Bounds on ground-state correlations in the infinite-U Hubbard model on the chain at n = 1/3

Spin-½ electrons move on an infinite one-dimensional lattice, and the operators c are projected so that no site is doubly occupied. The bonds are j–(j+1). Each site has two bonds.

  H = −Σ_bonds t T_ij,

with T_ij = Σ_σ (c†_iσ c_jσ + h.c.) and n_i = n_i↑ + n_i↓. Here t = 1. There are n = 1/3 electrons per site, and e is the ground-state energy per site. What can be proved about ⟨S_0·S_1⟩ and ⟨T_01⟩, with S_i the spin at i, and about other local means, in any ground state averaged over the translations and point symmetries of H?

Bounds and proved ranges are rounded outwards (lower ends down, upper ends up), and a tiny safety margin can shift even round values. Percentages and ratios come from the printed numbers.

Averaging also over spin rotations changes none of the means bounded here. The state's expectation values (moments) have the given density, and obey four more kinds of constraint. Minimizing and maximizing a mean over all symmetric moments that do so is a semidefinite program, whose dual certifies the range.

Positivity: ⟨O†O⟩ ≥ 0 for every O on one bond, and for all linear combinations of the following. Operators are taken from windows: those of radius 0 to 9, counted in bonds, around the sites 0 1 2 3 4 5 hold 6, 8, 10, 12, …, 22 and 24 sites. The largest supplies c_i. That of radius 6 supplies S_i; n_i; c†_i c_j; c_i c_j; ñ_i c_j; S_i c_j; S_i S_j. Here a pair i, j is a bond; ñ_i = n_i − 2/3. Adjoints and all spin components are included. Positivity is also imposed for all O on the sites 0 1 2 3 4. These involve 750 moments and give e ≥ −0.55646.

Energy: a ground state lies below every trial state. Uncorrelated sites, filled at random, have energy 0. A Fermi sea with one fixed spin direction on each site (a net spin of 0.17 per site) gives e ≤ −0.55132. Matrix-product states of bond dimension 16 and 40 give e ≤ −0.55126 and −0.55132. So the moments' energy is held below −0.55132.

Stationarity: ⟨[H, O]⟩ = 0 for every number-conserving O. A search among O of low degree gave four independent equations with no new moments, raising the bound to −0.55639.

Stability: the state is a ground state of H − μN for some chemical potential μ, so ⟨O†[H − μN, O]⟩ ≥ 0. This is imposed for linear combinations of one-site operators from the window of radius 6. Since μ is unknown, they have to conserve N. For Hermitian O it is the sum rule ⟨[O, [H, O]]⟩ ≥ 0:
  O = n_0 gives 2⟨T_01⟩ ≥ 0.

The table has the proved ranges as constraints are added, and then as some are weakened again.
constraints | ⟨S_0·S_1⟩ | ⟨T_01⟩ | seconds
single bonds and energy | −0.0433 to 0.0145 | 0.5513 to 0.6667 | <0.1
positivity and energy | −0.0285 to 0.0116 | 0.5513 to 0.5565 | 8
+ stationarity | −0.0241 to 0.0102 | 0.5513 to 0.5564 | 7
+ stability | −0.0241 to 0.0102 | 0.5513 to 0.5564 | 7
no energy ceiling | −0.1499 to 0.0834 | −0.0001 to 0.5564 | 6
no energy ceiling and no stability | −0.1499 to 0.0834 | −0.5564 to 0.5564 | 8
For ⟨S_0·S_1⟩, stationarity narrows the range by 14%. With no ceiling it is 6.8 times as wide. For ⟨T_01⟩, stationarity narrows the range by 1.9%. With no ceiling it is 109 times as wide, and there stability cuts 50% of the range.

With all constraints, the proved ranges are these, beside uncertified values.
mean | bonds apart | proved range | best trial state | mean field
⟨T_01⟩ | 1 | 0.5513 to 0.5564 | 0.5513 | 0.5513
⟨T_02⟩ | 2 | 0.267 to 0.402 | 0.336 | 0.276
⟨T_03⟩ | 3 | −0.046 to 0.312 | 0.154 | 0.000
⟨T_04⟩ | 4 | −0.249 to 0.247 | 0.053 | −0.138
⟨S_0·S_1⟩ | 1 | −0.0241 to 0.0102 | −0.0088 | 0.0088
⟨S_0·S_2⟩ | 2 | −0.063 to 0.026 | −0.023 | 0.023
⟨S_0·S_3⟩ | 3 | −0.079 to 0.031 | −0.022 | 0.028
⟨S_0·S_4⟩ | 4 | −0.092 to 0.035 | −0.007 | 0.027
⟨n_0 n_1⟩ | 1 | 0.028 to 0.041 | 0.035 | 0.035
⟨n_0 n_2⟩ | 2 | 0.083 to 0.103 | 0.092 | 0.092
⟨n_0 n_3⟩ | 3 | 0.100 to 0.123 | 0.111 | 0.111
⟨n_0 n_4⟩ | 4 | 0.072 to 0.139 | 0.106 | 0.106

The sign of the spin correlation is left open for ⟨S_0·S_1⟩, ⟨S_0·S_2⟩, ⟨S_0·S_3⟩ and ⟨S_0·S_4⟩. The ranges exclude none of the mean-field values. The energy itself is known to 0.92% of the 0.55132 gained over the uncorrelated sites: −0.55639 ≤ e ≤ −0.55132.